A ground-state bootstrap for a spin-½ chain with XYY, YYX, XZ, ZX and Z terms

Each site n ∈ ℤ has a spin ½, with Pauli matrices Xₙ, Yₙ, Zₙ, and

H = Σₙ [XₙYₙ₊₁Yₙ₊₂ + YₙYₙ₊₁Xₙ₊₂ + 0.25 (XₙZₙ₊₁ + ZₙXₙ₊₁) − 1.5 Zₙ].

Without a trial state, bound ⟨ZₙXₙ₊₁⟩ and the energy per site, e, in every translation-invariant ground state.

Bounds are rounded outwards (lower ones down, upper ones up). Widths and percentages come from the printed bounds.

A ground state is stationary and no local operator A can lower its energy, so ⟨[H, A]⟩ = 0 and ⟨A†[H, A]⟩ ≥ 0. Here

[H, Xₙ] = 2i(−1.5Yₙ + 0.25Xₙ₋₁Yₙ + 0.25YₙXₙ₊₁ − Xₙ₋₂Yₙ₋₁Zₙ − Xₙ₋₁ZₙYₙ₊₁ − Yₙ₋₁ZₙXₙ₊₁ − ZₙYₙ₊₁Xₙ₊₂),
[H, Yₙ] = 2i(1.5Xₙ − 0.25Xₙ₋₁Xₙ + 0.25Zₙ₋₁Zₙ − 0.25XₙXₙ₊₁ + 0.25ZₙZₙ₊₁ + Yₙ₋₂Yₙ₋₁Zₙ + ZₙYₙ₊₁Yₙ₊₂),
[H, Zₙ] = 2i(−0.25Zₙ₋₁Yₙ − 0.25YₙZₙ₊₁ + Xₙ₋₂Yₙ₋₁Xₙ − Yₙ₋₂Yₙ₋₁Yₙ + Xₙ₋₁XₙYₙ₊₁ + Yₙ₋₁XₙXₙ₊₁ + XₙYₙ₊₁Xₙ₊₂ − YₙYₙ₊₁Yₙ₊₂).

A semidefinite program over locally translation-invariant density matrices on four spins gives only ⟨ZₙXₙ₊₁⟩ ≥ −0.708. Each line adds one equation, or the real part of one inequality, rescaled and with its strings translated to the origin. It was picked for its gain and brevity, from up to 12 violated ones tried at that step. Its value at the previous optimum and the program's new bound follow. Any last steps that gained almost nothing are left out.
- A = X₁Z₂ + iY₁Z₂: ⟨2X₁ + 12Z₁ − 5X₁Z₂ − Z₁X₂ − 20X₁Y₂Y₃ − 20Y₁Y₂X₃ + 2Z₁X₂Z₃ + 8Z₁X₂Y₃Y₄ + 8Z₁Y₂Y₃X₄⟩ ≥ 12 (was −4.95), and now ⟨ZₙXₙ₊₁⟩ ≥ −0.668.
- A = Z₁Y₂: ⟨Z₁ + 4X₁X₂ + 6Z₁X₂ + 4X₁X₃ − 4Y₁Y₃ − Z₁X₂X₃ − Z₁Y₂Y₃ + Z₁Z₂Z₃ + 4X₁Y₂X₃Y₄ − 4Y₁Y₂Y₃Y₄ + 4Z₁Z₂Y₃Y₄⟩ = 0 (was −3.57), and now ⟨ZₙXₙ₊₁⟩ ≥ −0.653.
- A = Y₁X₂: ⟨X₁ − 6X₁X₂ + 6Y₁Y₂ + 4Z₁X₂ + 4X₁Z₃ + X₁X₂X₃ − Y₁Y₂X₃ − Z₁Z₂X₃ − 4Y₁Y₂Z₃X₄ + 4Y₁Z₂Y₃X₄⟩ = 0 (was −2.75), and now ⟨ZₙXₙ₊₁⟩ ≥ −0.642.

Starting afresh from ⟨ZₙXₙ₊₁⟩ ≤ 0.708:
- A = X₁ + 2iY₁: ⟨8X₁ + 30Z₁ − 9X₁Z₂ − 9Z₁X₂ − 24X₁Y₂Y₃ − 24Y₁Y₂X₃⟩ ≥ 24 (was −6.36), and now ⟨ZₙXₙ₊₁⟩ ≤ 0.576.
- A = Y₁X₂: ⟨X₁ − 6X₁X₂ + 6Y₁Y₂ + 4Z₁X₂ + 4X₁Z₃ + X₁X₂X₃ − Y₁Y₂X₃ − Z₁Z₂X₃ − 4Y₁Y₂Z₃X₄ + 4Y₁Z₂Y₃X₄⟩ = 0 (was 2.76), and now ⟨ZₙXₙ₊₁⟩ ≤ 0.530.
- A = Z₁Y₂: ⟨Z₁ + 4X₁X₂ + 6Z₁X₂ + 4X₁X₃ − 4Y₁Y₃ − Z₁X₂X₃ − Z₁Y₂Y₃ + Z₁Z₂Z₃ + 4X₁Y₂X₃Y₄ − 4Y₁Y₂Y₃Y₄ + 4Z₁Z₂Y₃Y₄⟩ = 0 (was 3.56), and now ⟨ZₙXₙ₊₁⟩ ≤ 0.492.
- A = Y₁Z₂: ⟨Z₁ + 4X₁X₂ + 6X₁Z₂ + 4X₁X₃ − 4Y₁Y₃ − X₁X₂Z₃ − Y₁Y₂Z₃ + Z₁Z₂Z₃ + 4Y₁X₂Y₃X₄ − 4Y₁Y₂Y₃Y₄ + 4Y₁Y₂Z₃Z₄⟩ = 0 (was −4.28), and now ⟨ZₙXₙ₊₁⟩ ≤ 0.436.

Starting afresh from e ≤ 2.037:
- A = 2X₁X₂ + iY₁X₂: ⟨8X₁ + 60Z₁ − 9X₁Z₂ − 11Z₁X₂ − 24Z₁Z₂ − 36X₁Y₂Y₃ − 44Y₁Y₂X₃ + 4Z₁Z₂X₃ + 16Z₁Y₂Y₃X₄⟩ ≥ 24 (was −104.45), and now e ≤ 0.132.
- A = X₁ + 2iY₁: ⟨8X₁ + 30Z₁ − 9X₁Z₂ − 9Z₁X₂ − 24X₁Y₂Y₃ − 24Y₁Y₂X₃⟩ ≥ 24 (was −2.77), and now e ≤ −0.672.
- A = X₁Y₂: ⟨X₁ − 6X₁X₂ + 4X₁Z₂ + 6Y₁Y₂ + 4Z₁X₃ + X₁X₂X₃ − X₁Y₂Y₃ − X₁Z₂Z₃ + 4X₁Y₂Z₃Y₄ − 4X₁Z₂Y₃Y₄⟩ = 0 (was −6.56), and now e ≤ −0.744.

The state may be averaged over complex conjugation and over the Pauli strings that commute with H, which settles many equations. With the remaining ones that fit the window (for single strings A within it), and the inequalities of all A on k adjacent spins, the bounds are as follows. Widths are those of e, relative to the estimate |e| ≈ 1.95642 from the trial state below.

spins | k | equations | ⟨ZₙXₙ₊₁⟩ | e | width / |e| | time
3 | 1 | 1 | −0.708 to 0.676 | −2.549 to −0.641 | 98% | 0.07 s
4 | 2 | 5 | −0.583 to 0.326 | −2.016 to −0.966 | 54% | 0.1 s
5 | 3 | 22 | −0.387 to −0.054 | −1.973 to −1.509 | 24% | 2 s
6 | 3 | 94 | −0.359 to −0.180 | −1.973 to −1.641 | 17% | 28 s

A matrix-product state of bond dimension 32 has ⟨ZₙXₙ₊₁⟩ = −0.3400 and proves e ≤ −1.95642. On five spins:

conditions | ⟨ZₙXₙ₊₁⟩
equations only | −0.604 to 0.534
equations, k = 1 | −0.567 to 0.286
equations, k = 2 | −0.476 to 0.232
equations, k = 3 | −0.387 to −0.054
e ≤ −1.95642 only | −0.442 to −0.178
equations, k = 3, e ≤ −1.95642 | −0.357 to −0.296

The interval from commutators, of width 0.333, is 1.3 times wider than the one from the trial energy, of width 0.264. On five spins positivity alone gives e ≥ −1.973, and commutators add nothing to these digits. Without a trial state, the best bounds are −0.359 ≤ ⟨ZₙXₙ₊₁⟩ ≤ −0.180 and −1.973 ≤ e ≤ −1.641. They come from the first table's row for six spins. The programs' certificates are not printed.